A wire network of seven cells at flux 1/3 per square

1 2 3 ·
4 5 6 7

Equal digits mark the unit squares of one cell, and thin wires follow the cells' outlines. With f = 1/3 flux quanta per square, bound the lowest eigenvalue λ of (−i d/ds − a)², where a is the vector potential along a wire and junctions are Kirchhoff. In a superconductor, λ sets the Little–Parks shift of Tc.

Bounds are rounded outwards (lower ones down, upper ones up). Percentages come from the printed bounds.

From the picture's lower left corner, the junctions are at A(1, 2), B(2, 2), C(0, 1), D(1, 1), E(2, 1), F(3, 1), G(1, 0), H(2, 0), I(3, 0). A ring of length P whose flux is δ from an integer costs at least (2πδ/P)². Share out each wire's kinetic energy among rings:

cells enclosed | wires | P | flux | level | share | share×level ≥
1 | AC AD CD | 4 | 1/3 | π²/36 | 1/2 | 0.137
2 | AB AD BE DE | 4 | 1/3 | π²/36 | 1/2 | 0.137
3 | BE BF EF | 4 | 1/3 | π²/36 | 1/2 | 0.137
4 | CD CG DG | 4 | 1/3 | π²/36 | 1/2 | 0.137
5 | DE DG EH GH | 4 | 1/3 | π²/36 | 1/2 | 0.137
6 | EF EH FI HI | 4 | 1/3 | π²/36 | 1/2 | 0.137
7 | FI FI′ | 4 | 1/3 | π²/36 | 1/2 | 0.137
1, 2, 3, 4, 5, 6, 7 | AB AC BF CG FI′ GH HI | 12 | 7/3 | π²/324 | 1/2 | 0.015

No wire's shares may exceed 1 in all, and each wire collects share×level from every ring through it. The phase θ is for later.

wire | cells beside it | ℓ | θ = 2πf∫x dy | share used | cost per probability
AB | 2 | 1 | 0 | 1 | 0.137 + 0.015 = 0.152
AC | 1 | 2 | 0 | 1 | 0.137 + 0.015 = 0.152
AD | 1, 2 | 1 | −2π/3 | 1 | 0.137 + 0.137 = 0.274
BE | 2, 3 | 1 | −4π/3 | 1 | 0.137 + 0.137 = 0.274
BF | 3 | 2 | −2π | 1 | 0.137 + 0.015 = 0.152
CD | 1, 4 | 1 | 0 | 1 | 0.137 + 0.137 = 0.274
CG | 4 | 2 | 0 | 1 | 0.137 + 0.015 = 0.152
DE | 2, 5 | 1 | 0 | 1 | 0.137 + 0.137 = 0.274
DG | 4, 5 | 1 | −2π/3 | 1 | 0.137 + 0.137 = 0.274
EF | 3, 6 | 1 | 0 | 1 | 0.137 + 0.137 = 0.274
EH | 5, 6 | 1 | −4π/3 | 1 | 0.137 + 0.137 = 0.274
FI | 6, 7 | 1 | −2π | 1 | 0.137 + 0.137 = 0.274
FI′ | 7 | 3 | −8π/3 | 1 | 0.137 + 0.015 = 0.152
GH | 5 | 1 | 0 | 1 | 0.137 + 0.015 = 0.152
HI | 6 | 1 | 0 | 1 | 0.137 + 0.015 = 0.152

The cheapest wire bounds the whole, so λ ≥ 0.152, set by AB, AC, BF, CG, FI′, GH and HI. From above, London's trial state has constant modulus. If its phase winds (0, 1, 0, 0, 0, 1, 0) times around the cells, its loop currents 2πj obey Kirchhoff's equations, with lengths as resistances and winding − flux as the source:

4j₁ − j₂ − j₄ = −1/3
−j₁ + 4j₂ − j₃ − j₅ = 1 − 1/3
−j₂ + 4j₃ − j₆ = −1/3
−j₁ + 4j₄ − j₅ = −1/3
−j₂ − j₄ + 4j₅ − j₆ = −1/3
−j₃ − j₅ + 4j₆ − j₇ = 1 − 1/3
−j₆ + 4j₇ = −1/3

Thus j ≈ (−0.0788, 0.1322, −0.0153, −0.1140, −0.0438, 0.1398, −0.0484), and Σj×(right side) ≈ 0.2814. Times 4π², over the total length 20, this gives λ ≤ 0.5555. The windings (1, 0, 0, 0, 0, 1, 0) give the next-lowest value, 0.5749.

Solving on each wire gives an exact count. The levels below k² number Σ⌊kℓ/π⌋ plus the negative pivots of the Hermitian matrix with diagonal Σ cot kℓ and off-diagonals −Σexp(iθ)/sin kℓ.

Here every kℓ is below π, so only the pivots count.

k | pivots, A to I | count
0.6388 | 2.99, 2.06, 1.42, 2.53, 3.49, 1.45, 1.75, 1.94, 0.0022 | 0
0.6389 | 2.99, 2.05, 1.42, 2.53, 3.49, 1.44, 1.75, 1.93, −0.00018 | 1

The count gives 0.40806 ≤ λ ≤ 0.40820. The rings reach 37% of that upper bound, and London's exceeds it by 36%.

The three methods at this and other fields:

flux f | rings' bound, best shares | λ | London's bound | windings
1/16 | 0.0186 | 0.0334 to 0.0335 | 0.0338 | (0, 0, 0, 0, 0, 0, 0)
1/8 | 0.0722 | 0.130 to 0.131 | 0.136 | (0, 0, 0, 0, 0, 0, 0)
3/16 | 0.113 | 0.248 to 0.249 | 0.305 | (0, 0, 0, 0, 0, 0, 0)
1/4 | 0.187 | 0.331 to 0.332 | 0.439 | (0, 0, 0, 0, 1, 0, 0)
1/3 | 0.152 | 0.40806 to 0.40820 | 0.556 | (0, 1, 0, 0, 0, 1, 0)
3/8 | 0.192 | 0.454 to 0.455 | 0.576 | (0, 1, 0, 0, 0, 1, 0)
1/2 | 0.342 | 0.434 to 0.435 | 0.563 | (0, 1, 0, 1, 0, 1, 0)